A static Holstein distortion of the Hubbard model on the plaquette ladder at n = 1/2

Spin-½ electrons move on an infinite one-dimensional lattice with sites A, B, C and D in each cell. Each cell's bonds, with the far end's cell offset in brackets, are of three types:
  α (in plaquettes): A–B, C–D, with t = 1
  β (in plaquettes): A–C, B–D, with t = 1
  γ (between plaquettes): B–A(1), D–C(1), with t = 0.5
Each site has three bonds.

  H = −Σ_bonds t T_ij + Σ_sites U d_i,

with T_ij = Σ_σ (c†_iσ c_jσ + h.c.), n_i = n_i↑ + n_i↓ and d_i = n_i↑ n_i↓. Here U = 8. There are n = 1/2 electrons per site, or 2 per cell, and e is the ground-state energy per site. A static distortion adds u n_i to H on A and D, and subtracts it on B and C, at an elastic cost Ku² per site, with |u| ≤ 4. For which K does the minimum of Φ = e(u) + Ku² provably lie at u ≠ 0, and where?

Bounds on e, Φ and |u| are rounded outwards (lower ones down, upper ones up), and the limits on K down. Gaps come from the printed numbers.

Lower bounds come from Anderson's argument. In a symmetry-averaged state equivalent terms have equal means, so one cell of H − μ Σ n_i has the same mean as any cluster operator h with the same total coefficient for each type of term. That mean is at least the lowest level of h over all particle numbers. All sites are equivalent. At u ≠ 0 only the symmetries that keep the distortion count, so some types split. The coefficients are optimized on the sites A0 B0 D0 A1, and then on A0 B0 C0 D0 A1 B1 C1 D1, there with T_ij and S_i·S_j allowed on further pairs (S_i the spin at i), in 7 s a point. Sites are named by position, so B1 is site B of cell 1. Upper bounds are from matrix-product states of bond dimension up to 56. The gap between the two is given relative to the energy 0.8274 that the undistorted trial state gains over uncorrelated sites, filled at random so as to minimize just the on-site terms. At u = 0 these have energy 0.

At u = 0, with sites numbered from 1 as listed, the coefficients on four sites, at μ = −0.38, round to
  h = −2 T_12 − 2 T_23 − T_24 + 5.8 d_1 + 17.96 d_2 + 5.8 d_3 + 2.44 d_4 + 0.19 n_1 + 1.42 n_2 + 0.19 n_3 − 0.28 n_4.
With 0, 1, 2, … electrons the lowest levels are about 0.00, −2.30, −3.278, −3.13, −1.43, 1.06, 6.57, 15.03, 35.04. The proved minimum gives e ≥ [−3.2777 − 0.38 × 2]/4 ≥ −1.0095.

At u = 2, the coefficients on four sites, at μ = −0.44, round to
  h = −2 T_12 − 2 T_23 − T_24 + 6.59 d_1 + 6.58 d_3 + 2.83 d_4 + 16 d_2 + 1.98 n_1 + 1.98 n_3 + 0.92 n_4 − 3.12 n_2.
The levels are about 0.00, −4.532, −4.535, −3.15, −0.42, 3.43, 11.16, 21.16, 35.52. The proved minimum gives e ≥ [−4.5346 − 0.44 × 2]/4 ≥ −1.3537. A separate certificate, not shown, has less rounded coefficients, and its own minimum over all particle numbers gives −1.3533.

The table's other lower bounds, including all those on 8 sites, come from separate certificates that are not shown. Unless stated otherwise, what follows uses the better lower bound in each row.
u | lower bound, 4 sites | lower bound, 8 sites | upper bound | gap
0 | −1.0095 | −0.8498 | −0.8274 | 2.7%
0.25 | −1.0118 | −0.8574 | – | –
0.5 | −1.0241 | −0.8800 | −0.8604 | 2.4%
1 | −1.0872 | −0.9685 | −0.9553 | 1.6%
1.5 | −1.1996 | −1.1072 | −1.0996 | 0.92%
2 | −1.3533 | −1.2820 | −1.2779 | 0.50%
2.5 | −1.5371 | −1.4804 | −1.4780 | 0.29%
3 | −1.7410 | −1.6937 | −1.6922 | 0.18%
4 | −2.1839 | −2.1458 | – | –

The lattice distorts if some trial state has Φ below the lower bound at u = 0:
  u = 0.5: (−0.8498 + 0.8604)/0.5² proves it for K < 0.042
  u = 1: (−0.8498 + 0.9553)/1² proves it for K < 0.105
  u = 1.5: (−0.8498 + 1.0996)/1.5² proves it for K < 0.111
  u = 2: (−0.8498 + 1.2779)/2² proves it for K < 0.107
  u = 2.5: (−0.8498 + 1.4780)/2.5² proves it for K < 0.100
  u = 3: (−0.8498 + 1.6922)/3² proves it for K < 0.093
So u ≠ 0 for every K < 0.111. The bound from four sites would reach K < 0.075. If the trial energy at u = 0 were exact, the limit would be 0.132.

A symmetry reverses u, and e is concave in u since H is linear in it. So between grid points e lies above the chords of the lower bounds. At K = 0.089 the best trial state has Φ ≤ −1.2779 + 0.089 × 2² ≤ −0.9219.
range of u | slope of the chord | Φ is at least | verdict
0 to 0.25 | −0.0304 | −0.8524 | excluded
0.25 to 0.5 | −0.0904 | −0.8578 | excluded
0.5 to 1 | −0.177 | −0.8796 | excluded
1 to 1.5 | −0.2774 | −0.9070 | excluded
1.5 to 2 | −0.3496 | −0.9262 | possible
2 to 2.5 | −0.3968 | −0.9307 | possible
2.5 to 3 | −0.4266 | −0.9242 | possible
3 to 4 | −0.4521 | −0.8927 | excluded
Solving for the crossings, and rounding outwards, leaves 1.74 ≤ |u| ≤ 2.59.

At K = 0.061, u = 3 gives Φ ≤ −1.1432, which leaves 2.97 ≤ |u| ≤ 4. At K = 0.2, u = 0 gives Φ ≤ −0.8274, which leaves |u| ≤ 0.58. At K = 0.6, u = 0 gives Φ ≤ −0.8274, which leaves |u| ≤ 0.23.